Free energy of the five-state Potts ferromagnet on the square lattice

The infinite square lattice has a site at each integer (x,y). Bonds join sites that differ by (1,0) or (0,1). Each site has one of the colours a, b, c, d, e, and δᵢⱼ is 1 for equal colours and 0 otherwise. The Boltzmann weight has a factor 2^δᵢⱼ for each bond. Bound κ = lim Z^(1/N), where Z sums these weights on a rectangle of N sites with free boundaries. The free energy per site is −kT ln κ.

Bounds are rounded outwards (lower ones down, upper ones up), and the gaps between them come from the printed numbers.

Let λₙ and μₙ be the growth factors of Z per row on an open strip and on a cylinder, with rows of n sites. Building Z column by column instead uses a matrix S that is symmetric, because the weights are mirror symmetric. It is also positive semidefinite, by Schur's product theorem, since the matrix of weights along a bond of a row is. Rayleigh's principle for S, with half of a strip as trial vector, gives κ^(n−m) ≥ λₙ/λₘ for any m < n, and tr Sⁿ gives κⁿ ≤ μₙ (Calkin–Wilf).

Each growth factor is the top eigenvalue of a transfer matrix T. Rows equivalent under spatial symmetry or any permutation of the states form one class. Entry (i, j) sums the weights of all rows of class j that can follow one of class i.

Strip of 1, on a alone: λ₁ = 6.
Strip of 2, on aa, ab: T = [16 28; 14 29], so λ₂ = (45 + 3√193)/2 ≈ 43.339.
Cylinder of 2, joined both ways round, on aa, ab: T = [32 28; 28 29], so μ₂ = (61 + √3145)/2 ≈ 58.540.
Strip of 3, on aaa, aab, aba, abc: T = [48 144 36 96; 36 144 33 102; 36 132 39 102; 32 136 34 106] maps (2, 2, 2, 2) to (648, 630, 618, 616), so 616/2 ≤ λ₃ ≤ 648/2. Numerically, λ₃ ≈ 313.08.
Cylinder of 3, on aaa, aab, abc: T = [96 216 96; 72 210 102; 64 204 106] maps (34, 32, 31) to (13152, 12330, 11990), so 12330/32 ≤ μ₃ ≤ 13152/34. Numerically, μ₃ ≈ 385.99.
Cylinder of 4, on aaaa, aaab, aabb, aabc, abab, abac, abcd: T = [320 832 352 960 44 240 216; 208 728 344 984 43 246 234; 176 688 364 1020 38 234 240; 160 656 340 1012 39 242 250; 176 688 304 936 53 276 240; 160 656 312 968 46 264 250; 144 624 320 1000 40 250 261], so μ₄ ≈ 2736.9.

Each eigenvalue lies between a Rayleigh quotient and the largest ratio (Tv)ᵢ/vᵢ of a positive vector (Collatz–Wielandt), and what follows uses those enclosures unrounded, or the exact values. The table takes the best m, and gives the least gap so far in ln κ over the estimated entropy, Δ ≈ 1.50 per site.
n | m | κ ≥ | κ ≤ | gap/Δ | time
2 | 1 | 7.2231 | 7.6512 | 3.8% | <0.01 s
3 | 2 | 7.2241 | 7.2811 | 0.52% | <0.01 s
4 | 3 | 7.2241 | 7.2330 | 0.082% | 0.02 s
5 | 4 | 7.2241 | 7.2257 | 0.015% | 0.1 s
6 | 5 | 7.22419 | 7.22447 | 0.0026% | 0.7 s
7 | 6 | 7.224194 | 7.224245 | 0.00047% | 4 s
8 | 7 | 7.2241940 | 7.2242041 | 9.3×10⁻⁵% | 28 s

Altogether 1.9774356 ≤ ln κ ≤ 1.9774371. With all weights raised to the powers 1 ∓ 0.005, μ₈ gives κ ≤ 7.2069700 and κ ≤ 7.2415302. As ln κ is convex in that power, chords to κ ≥ 7.2241940 bound its slope, the mean log weight per site: 0.4774 ≤ ⟨ln w⟩ ≤ 0.4794. So the entropy has 1.4980 ≤ ln κ − ⟨ln w⟩ ≤ 1.5001.